A local energy with a node for an octic potential on the line

(a) A particle on the line has H = −d²/dx² + V with V = 9x⁸ + 2x⁴ − x² (ħ²/2m = 1). E₀ < E₁ < … are its levels among even states. Bound the excited level E₁.
(b) As in (a), with V = 9x⁸ + 2x⁴ − 2x².
(c) As in (a), with V = 9x⁸ + 2x⁴ − 4x².

Bounds are rounded outwards (lower ones down, upper ones up). Gaps and percentages come from the rounded numbers as printed.

(a) By symmetry all formulas are written for x > 0.

Let ξ = P exp(−∫W dx) have one node in x > 0. States that vanish at ξ's node form a subspace of codimension one, on which Barta's argument works on each side, so E₁ ≥ inf U with U = Hξ/ξ = V + W′ − W² + (2WP′ − P″)/P. W is chosen to cancel the pole, and primes mean d/dx.

Take P = x² − 1/6 and W = 3x. Then
  2WP′ − P″ = 12x² − 2 = 12(x² − 1/6)
  V + W′ − W² = 9x⁸ + 2x⁴ − 10x² + 3
  U = 9x⁸ + 2x⁴ − 10x² + 15
  U − 54/5 = 9x⁸ + 2x⁴ − 10x² + 21/5 = x²(x² − 2/3)²(9x² + 12) + 14(x² − 23/42)² + 1/630 ≥ 0
so E₁ ≥ 54/5 = 10.8.

Upper bound. The eigenvalues of H on any two-dimensional subspace, its Ritz values, lie above E₀ and E₁ in turn. Take φ = e^(−5x²/2) and the orthogonal χ = (x² − 1/10)φ. Matrix elements are taken as (g, Hh) = ∫(g′h′ + Vgh). Averaging over the normalized φ², ⟨xⁿ⁺²⟩/⟨xⁿ⟩ = (n + 1)/10, so ⟨x²⟩ = 1/10, ⟨x⁴⟩ = 3/100, ⟨x⁶⟩ = 3/200, ⟨x⁸⟩ = 21/2000, ⟨x¹⁰⟩ = 189/20000 and ⟨x¹²⟩ = 2079/200000. Then
  (φ, Hφ) = ⟨9x⁸ + 2x⁴ + 24x²⟩ = 189/2000 + 3/50 + 12/5 = 5109/2000
  (φ, Hχ) = ⟨9x¹⁰ − 9x⁸/10 + 2x⁶ + 119x⁴/5 − 62x²/5⟩ = 1701/20000 − 189/20000 + 3/100 + 357/500 − 31/25 = −1051/2500
  (χ, Hχ) = ⟨9x¹² − 9x¹⁰/5 + 209x⁸/100 + 118x⁶/5 − 1239x⁴/50 + 156x²/25⟩ = 18711/200000 − 1701/100000 + 4389/200000 + 177/500 − 3717/5000 + 78/125 = 33309/100000
  ‖χ‖² = ⟨x⁴ − x²/5 + 1/100⟩ = 3/100 − 1/50 + 1/100 = 1/50
The Ritz values solve (E − 5109/2000)(E − 33309/2000) = 1104601/125000, so E₀ ≤ 19209/2000 − √((141/20)² + 1104601/125000) < 2.0 and E₁ ≤ 19209/2000 + √((141/20)² + 1104601/125000) < 17.3.

So 10.8 ≤ E₁ ≤ 17.3, a gap of 45% of the spacing E₁ − E₀ (14.3). Numerically (uncertified) E₁ ≈ 16.17. On the same scale the lower bound misses it by 38%, and the upper by 7.9%.

(b) Take P = x² − 1/6 and W = 3x. Then
  2WP′ − P″ = 12x² − 2 = 12(x² − 1/6)
  V + W′ − W² = 9x⁸ + 2x⁴ − 11x² + 3
  U = 9x⁸ + 2x⁴ − 11x² + 15
  U − 61/6 = 9x⁸ + 2x⁴ − 11x² + 29/6 = x²(x² − 2/3)²(9x² + 12) + 14(x² − 7/12)² + 5/72 ≥ 0
so E₁ ≥ 61/6 > 10.16.

Take P = x² − 1/6 and W = 13x³/6 + 95x/36. Then
  2WP′ − P″ = 26x⁴/3 + 95x²/9 − 2 = (26x²/3 + 12)(x² − 1/6)
  V + W′ − W² = 9x⁸ − 169x⁶/36 − 1019x⁴/108 − 3193x²/1296 + 95/36
  U = 9x⁸ − 169x⁶/36 − 1019x⁴/108 + 8039x²/1296 + 527/36
  U − 527/36 = 9x⁴(x² − 2/3)² + (263/36)x²(x² − 1451/1578)² + 41x²/1578 ≥ 0
so E₁ ≥ 527/36 > 14.63.

Upper bound. Take φ = e^(−5x²/2) and the orthogonal χ = (x² − 1/10)φ. Averaging over the normalized φ², ⟨xⁿ⁺²⟩/⟨xⁿ⟩ = (n + 1)/10, so ⟨x²⟩ = 1/10, ⟨x⁴⟩ = 3/100, ⟨x⁶⟩ = 3/200, ⟨x⁸⟩ = 21/2000, ⟨x¹⁰⟩ = 189/20000 and ⟨x¹²⟩ = 2079/200000. Then
  (φ, Hφ) = ⟨9x⁸ + 2x⁴ + 23x²⟩ = 189/2000 + 3/50 + 23/10 = 4909/2000
  (φ, Hχ) = ⟨9x¹⁰ − 9x⁸/10 + 2x⁶ + 114x⁴/5 − 123x²/10⟩ = 1701/20000 − 189/20000 + 3/100 + 171/250 − 123/100 = −1101/2500
  (χ, Hχ) = ⟨9x¹² − 9x¹⁰/5 + 209x⁸/100 + 113x⁶/5 − 1229x⁴/50 + 623x²/100⟩ = 18711/200000 − 1701/100000 + 4389/200000 + 339/1000 − 3687/5000 + 623/1000 = 32309/100000
  ‖χ‖² = ⟨x⁴ − x²/5 + 1/100⟩ = 3/100 − 1/50 + 1/100 = 1/50
The Ritz values solve (E − 4909/2000)(E − 32309/2000) = 1212201/125000, so E₀ ≤ 18609/2000 − √((137/20)² + 1212201/125000) < 1.78 and E₁ ≤ 18609/2000 + √((137/20)² + 1212201/125000) < 16.83.

So 14.63 ≤ E₁ ≤ 16.83, a gap of 16% of the spacing E₁ − E₀ (14.0). Numerically (uncertified) E₁ ≈ 15.697. On the same scale the lower bounds 10.16 and 14.63 miss it by 40% and 7.6%, and the upper by 8.1%.

(c) Take P = x² − 1/5 and W = 5x/2. Then
  2WP′ − P″ = 10x² − 2 = 10(x² − 1/5)
  V + W′ − W² = 9x⁸ + 2x⁴ − 41x²/4 + 5/2
  U = 9x⁸ + 2x⁴ − 41x²/4 + 25/2
  U − 41/5 = 9x⁸ + 2x⁴ − 41x²/4 + 43/10 = 9(x⁴ − 1/3)² + 8(x² − 41/64)² + 43/2560 ≥ 0
so E₁ ≥ 41/5 = 8.2.

Take P = x² − 7/40 and W = 5x³/2 + 271x/112. Then
  2WP′ − P″ = 10x⁴ + 271x²/28 − 2 = (10x² + 80/7)(x² − 7/40)
  V + W′ − W² = 9x⁸ − 25x⁶/4 − 1131x⁴/112 − 29537x²/12544 + 271/112
  U = 9x⁸ − 25x⁶/4 − 1131x⁴/112 + 95903x²/12544 + 1551/112
  U − 1551/112 = 9x⁴(x² − 5/6)² + (35/4)x²(x² − 1831/1960)² + 1011x²/109760 ≥ 0
so E₁ ≥ 1551/112 > 13.84.

Upper bound. Take φ = e^(−5x²/2) and the orthogonal χ = (x² − 1/10)φ. Averaging over the normalized φ², ⟨xⁿ⁺²⟩/⟨xⁿ⟩ = (n + 1)/10, so ⟨x²⟩ = 1/10, ⟨x⁴⟩ = 3/100, ⟨x⁶⟩ = 3/200, ⟨x⁸⟩ = 21/2000, ⟨x¹⁰⟩ = 189/20000 and ⟨x¹²⟩ = 2079/200000. Then
  (φ, Hφ) = ⟨9x⁸ + 2x⁴ + 21x²⟩ = 189/2000 + 3/50 + 21/10 = 4509/2000
  (φ, Hχ) = ⟨9x¹⁰ − 9x⁸/10 + 2x⁶ + 104x⁴/5 − 121x²/10⟩ = 1701/20000 − 189/20000 + 3/100 + 78/125 − 121/100 = −1201/2500
  (χ, Hχ) = ⟨9x¹² − 9x¹⁰/5 + 209x⁸/100 + 103x⁶/5 − 1209x⁴/50 + 621x²/100⟩ = 18711/200000 − 1701/100000 + 4389/200000 + 309/1000 − 3627/5000 + 621/1000 = 30309/100000
  ‖χ‖² = ⟨x⁴ − x²/5 + 1/100⟩ = 3/100 − 1/50 + 1/100 = 1/50
The Ritz values solve (E − 4509/2000)(E − 30309/2000) = 1442401/125000, so E₀ ≤ 17409/2000 − √((129/20)² + 1442401/125000) < 1.42 and E₁ ≤ 17409/2000 + √((129/20)² + 1442401/125000) < 16.00.

So 13.84 ≤ E₁ ≤ 16.00, a gap of 16% of the spacing E₁ − E₀ (13.4). Numerically (uncertified) E₁ ≈ 14.739. On the same scale the lower bounds 8.20 and 13.84 miss it by 49% and 6.7%, and the upper by 9.4%.